Intermediate Hamiltonians for the cut-off Coulomb potential

In the continuum in three dimensions, H = −½∇² + V(r) in atomic units, with V(r) = −1/(r + 1). Bound the lowest level E with ℓ = 0 and with ℓ = 1, by splitting off a solvable Coulomb Hamiltonian H₀ and projecting the rest on N functions. Errors, in brackets, are relative to the binding energy.

Bounds are rounded outwards (lower ones down, upper ones up), and the Sturmians' κ and Z in the safe direction. Errors come from the printed numbers.

Write H = H₀ + W with W > 0. By Cauchy–Schwarz, W ≥ Σ|i⟩(B⁻¹)ᵢⱼ⟨j| for any N functions, where Bᵢⱼ = ⟨i|1/W|j⟩. Bazley takes H₀'s lowest eigenstates, so the levels are bounded below by those of an N×N matrix, but capped at the first level of H₀ that is left out. Ritz's upper bound uses ⟨i|W|j⟩ in place of B⁻¹. Integrals and eigenvalues are enclosed in interval arithmetic, and errors are measured from the middle of a validated node count's interval. The tables give that matrix's lowest eigenvalue, the cap, and the resulting bounds.

For ℓ = 0, −0.180367051 < E < −0.180367050, and the next level is between −0.06959 and −0.06958. The base potential −1/r leaves W = 1/(r(1 + r)), with 1/W = r + r². H₀'s levels begin −0.5, −1/8 and −1/18, and its first two reduced radial functions are r e^(−r) and (1 − r/2)r e^(−r/2). In the first, ⟨1/W⟩ = 9/2 = 4.5, whose inverse 0.222222 replaces ⟨W⟩ ≈ 0.554686. For N = 2, with normalized functions, B ≈ [[4.50000, −3.53844], [−3.53844, 48.0000]] and B⁻¹ ≈ [[0.235896, 0.0173897], [0.0173897, 0.0221153]].
N | matrix's lowest | cap | lower | Ritz | lower, next level
1 | −0.2778 | −1/8 | −0.278 (54%) | 0.055 (130%) | −0.1250 (80%)
2 | −0.2660 | −1/18 | −0.266 (47%) | −0.152 (16%) | −0.1011 (45%)
3 | −0.2629 | −1/32 | −0.263 (46%) | −0.155 (14%) | −0.0980 (41%)
4 | −0.2617 | −0.02 | −0.262 (45%) | −0.156 (14%) | −0.0970 (39%)
6 | −0.2607 | −1/98 | −0.261 (45%) | −0.157 (13%) | −0.0962 (38%)

The deeper base −4.2/r, tuned for N = 6, has the levels −8.82, −2.205 and −0.98. In its lowest state, ⟨1/W⟩ ≈ 0.0917881, whose inverse 10.8947 replaces ⟨W⟩ ≈ 16.8877. For N = 2, with normalized functions, B ≈ [[0.0917881, −0.0367442], [−0.0367442, 0.397841]] and B⁻¹ ≈ [[11.3129, 1.04485], [1.04485, 2.61007]].
N | matrix's lowest | cap | lower | Ritz | lower, next level
1 | 2.075 | −2.205 | −2.21 (1130%) | 8.07 (4570%) | −2.21 (3080%)
2 | −0.0280 | −0.98 | −0.980 (443%) | 0.103 (157%) | −0.980 (1310%)
3 | −0.17651 | −0.55125 | −0.552 (206%) | −0.161 (11%) | −0.552 (693%)
4 | −0.18445 | −0.3528 | −0.353 (96%) | −0.1776 (1.5%) | −0.353 (407%)
6 | −0.18452 | −0.18 | −0.1846 (2.3%) | −0.1779 (1.4%) | −0.180 (159%)
The cap sets the lower bound on E at N = 1, 2, 3 and 4.

Bound Coulomb states are not complete, but the Sturmians Sₙ, which are r e^(−κr) times Laguerre polynomials orthonormal in the weight 1/r, are. With a base −Z/r, they make H₀ + ½κ² diagonal, with entries κ(n + 1) − Z for n = 0, 1, …. Projecting W on Sₙ/r then proves E ≥ −½κ² if that diagonal plus B⁻¹ is positive, and no omitted entry is negative. Any Z ≥ 1 keeps W positive, and Z is taken about as large as the omitted entries allow. The Ritz column uses its own κ, at which −½κ² is its result. For N = 1, κ = 0.6013 and Z = 1.2 give the entries −0.5987 and 0.0026, and B⁻¹ ≈ 0.598713 lifts the first to 0.000013. For N = 2, κ = 0.600644 and Z = 1.8 give the entries −1.199356, −0.598712 and 0.001932. Then B ≈ [[0.81978746, −0.10340247], [−0.10340247, 0.90614016]], and the sum [[0.03828632, 0.1412312], [0.1412312, 0.5209864]] has determinant 4.0×10⁻⁷.
N | κ | Z | lower | Sturmian Ritz | time
1 | 0.6013 | 1.2 | −0.18079 (0.23%) | −0.161 (11%) | 40 ms
2 | 0.600644 | 1.8 | −0.180387 (0.011%) | −0.18009 (0.15%) | 0.2 s
3 | 0.6006158 | 2.4 | −0.1803697 (0.0015%) | −0.180336 (0.017%) | 0.4 s
4 | 0.60061229 | 3 | −0.18036757 (0.00029%) | −0.1803613 (0.0032%) | 0.4 s
From below, one Sturmian beats the best result with six bound states.

For ℓ = 1, −0.082862421 < E < −0.082862420, and the next level is between −0.04179 and −0.04178. With the base −1/r, H₀'s levels begin −1/8, −1/18 and −1/32, and its first two reduced radial functions are r²e^(−r/2) and (1 − r/6)r²e^(−r/3). In the first, ⟨1/W⟩ = 35, whose inverse 0.0285714 replaces ⟨W⟩ ≈ 0.0584855. For N = 2, with normalized functions, B ≈ [[35.0000, −27.2499], [−27.2499, 192.500]] and B⁻¹ ≈ [[0.0321104, 0.00454548], [0.00454548, 0.00583825]].
N | matrix's lowest | cap | lower | Ritz | lower, next level
1 | −0.09643 | −1/18 | −0.0965 (16%) | −0.0665 (20%) | −0.0556 (33%)
2 | −0.09336 | −1/32 | −0.0934 (13%) | −0.0785 (5.3%) | −0.0493 (18%)
3 | −0.09240 | −0.02 | −0.0924 (12%) | −0.0795 (4.1%) | −0.0481 (15%)
4 | −0.09195 | −1/72 | −0.0920 (11%) | −0.0798 (3.7%) | −0.0477 (14%)
6 | −0.09156 | −1/128 | −0.0916 (11%) | −0.0801 (3.3%) | −0.0473 (13%)

The deeper base −3.2/r, tuned for N = 6, has the levels −1.28, −128/225 and −0.32. In its lowest state, ⟨1/W⟩ ≈ 0.608310, whose inverse 1.64390 replaces ⟨W⟩ ≈ 2.14156. For N = 2, with normalized functions, B ≈ [[0.6083101, −0.2369493], [−0.2369493, 1.631483]] and B⁻¹ ≈ [[1.74247, 0.253069], [0.253069, 0.649694]].
N | matrix's lowest | cap | lower | Ritz | lower, next level
1 | 0.3639 | −128/225 | −0.569 (587%) | 0.862 (1140%) | −0.569 (1260%)
2 | −0.04532 | −0.32 | −0.320 (286%) | −0.0239 (71%) | −0.320 (666%)
3 | −0.08095 | −0.2048 | −0.205 (147%) | −0.0794 (4.2%) | −0.205 (391%)
4 | −0.0828823 | −32/225 | −0.1423 (72%) | −0.082791 (0.086%) | −0.143 (242%)
6 | −0.0828967 | −0.08 | −0.082897 (0.042%) | −0.082826 (0.044%) | −0.0800 (91%)
The cap sets the lower bound on E at N = 1, 2, 3 and 4.

With Sturmians, the entries are κ(n + 2) − Z. For N = 1, κ = 0.40739 and Z = 1.22 give the entries −0.40522 and 0.00217, and B⁻¹ ≈ 0.4052281 lifts the first to 8.1×10⁻⁶. For N = 2, κ = 0.407118 and Z = 1.62 give the entries −0.805764, −0.398646 and 0.008472. Then B ≈ [[1.2311756, −0.11042188], [−0.11042188, 1.2745971]], and the sum [[0.01282823, 0.07091691], [0.07091691, 0.3920594]] has determinant 2.2×10⁻⁷.
N | κ | Z | lower | Sturmian Ritz | time
1 | 0.40739 | 1.22 | −0.08299 (0.15%) | −0.0802 (3.2%) | 50 ms
2 | 0.407118 | 1.62 | −0.082873 (0.013%) | −0.08275 (0.14%) | 0.1 s
3 | 0.407098 | 2 | −0.0828644 (0.0024%) | −0.082846 (0.020%) | 0.4 s
4 | 0.4070943 | 2.4 | −0.08286289 (0.00057%) | −0.0828589 (0.0042%) | 0.4 s
From below, two Sturmians beat the best result with six bound states.